Completing the square for a cubic potential on the line

(a) A particle on the line has H = −d²/dx² + V with V = |x|³/2 + 9x² − |x|/4 (ħ²/2m = 1). E₀ is its lowest energy. Bound E₀ from below by factorizing H, and from above by a trial state.
(b) E₀ is its lowest energy among odd states. The rest is as in (a).

Bounds are rounded outwards (lower ones down, upper ones up). Gaps, and the percentages by which bounds miss, come from the rounded numbers as printed.

(a) The ground state has no node, so work among even states. By symmetry all formulas are written for x > 0.

For real W(x), integrating ‖ψ′ + Wψ‖² by parts gives H = A†A + U, with A = d/dx + W and U = V + W′ − W² (W(0) = 0 leaves no boundary term). As A†A ≥ 0, E₀ ≥ inf U, and a number lies under U if the difference can be written with no negative term.

With W = ax, U = x³/2 + (9 − a²)x² − x/4 + a, and inf U is largest near a = 3.00. For W = 3x,
  W′ = 3 and W² = 9x²
  U = x³/2 − x/4 + 3
  U − 211/72 = x³/2 − x/4 + 5/72 = (1/2)x(x − 2/5)² + (2/5)(x − 5/12)² + x/300 ≥ 0
so E₀ ≥ 211/72 > 2.93055.

Upper bound. The mean energy of any trial state is at least E₀. The state ψ = e^(−a²x²/2) has ⟨xⁿ⁺²⟩/⟨xⁿ⟩ = (n + 1)/(2a²) and ⟨x⟩ = 1/(√π·a), and kinetic energy a²/2. So ⟨H⟩ = a²/2 + 1/(2√π·a³) + 9/(2a²) − 1/(4√π·a), which has a minimum near a = 1.74, and a = 7/4 gives E₀ ≤ 49/32 + 32/(343√π) + 72/49 − 1/(7√π) < 2.97268.

So 2.93055 ≤ E₀ ≤ 2.97268, a gap of 1.4% of the zero-point energy (2.97). Numerically (uncertified) E₀ ≈ 2.972482. On the same scale the lower bound misses it by 1.4%, and the upper by 0.0067%. In the numerical state, ⟨A†A⟩ makes up 1% of E₀ − 211/72 and ⟨U − 211/72⟩ the other 99%.

(b) Writing ψ = xf(|x|) makes f a radial function in 3 dimensions, with ∇²f = f″ + 2f′/x and weight x². Below, x stands for |x|.

For real W(x), integrating ‖f′ + Wf‖² by parts gives H = A†A + U, with A = d/dx + W and U = V + div W − W², where div W = W′ + 2W/x (it is enough to treat f that vanish near x = 0).

With W = ax, U = x³/2 + (9 − a²)x² − x/4 + 3a, and inf U is largest near a = 3.06. For W = 49x/16,
  div W = 147/16 and W² = 2401x²/256
  U = x³/2 − 97x²/256 − x/4 + 147/16
  U − 2249/250 = x³/2 − 97x²/256 − x/4 + 383/2000 = (1/2)x(x − 3/4)² + (95/256)(x − 68/95)² + 13/9500 ≥ 0
so E₀ ≥ 2249/250 = 8.996.

Upper bound. The state f = e^(−a²x²/2) has ⟨xⁿ⁺²⟩/⟨xⁿ⟩ = (n + 3)/(2a²) and ⟨x⟩ = 2/(√π·a), and kinetic energy 3a²/2. So ⟨H⟩ = 3a²/2 + 2/(√π·a³) + 27/(2a²) − 1/(2√π·a), which has a minimum near a = 1.75, and a = 7/4 gives E₀ ≤ 147/32 + 128/(343√π) + 216/49 − 2/(7√π) < 9.05126.

So 8.99600 ≤ E₀ ≤ 9.05126, a gap of 0.61% of the height above the bottom of the well (9.05). Numerically (uncertified) E₀ ≈ 9.050914. On the same scale the lower bound misses it by 0.61%, and the upper by 0.0038%. In the numerical state, ⟨A†A⟩ makes up 1% of E₀ − 2249/250 and ⟨U − 2249/250⟩ the other 99%.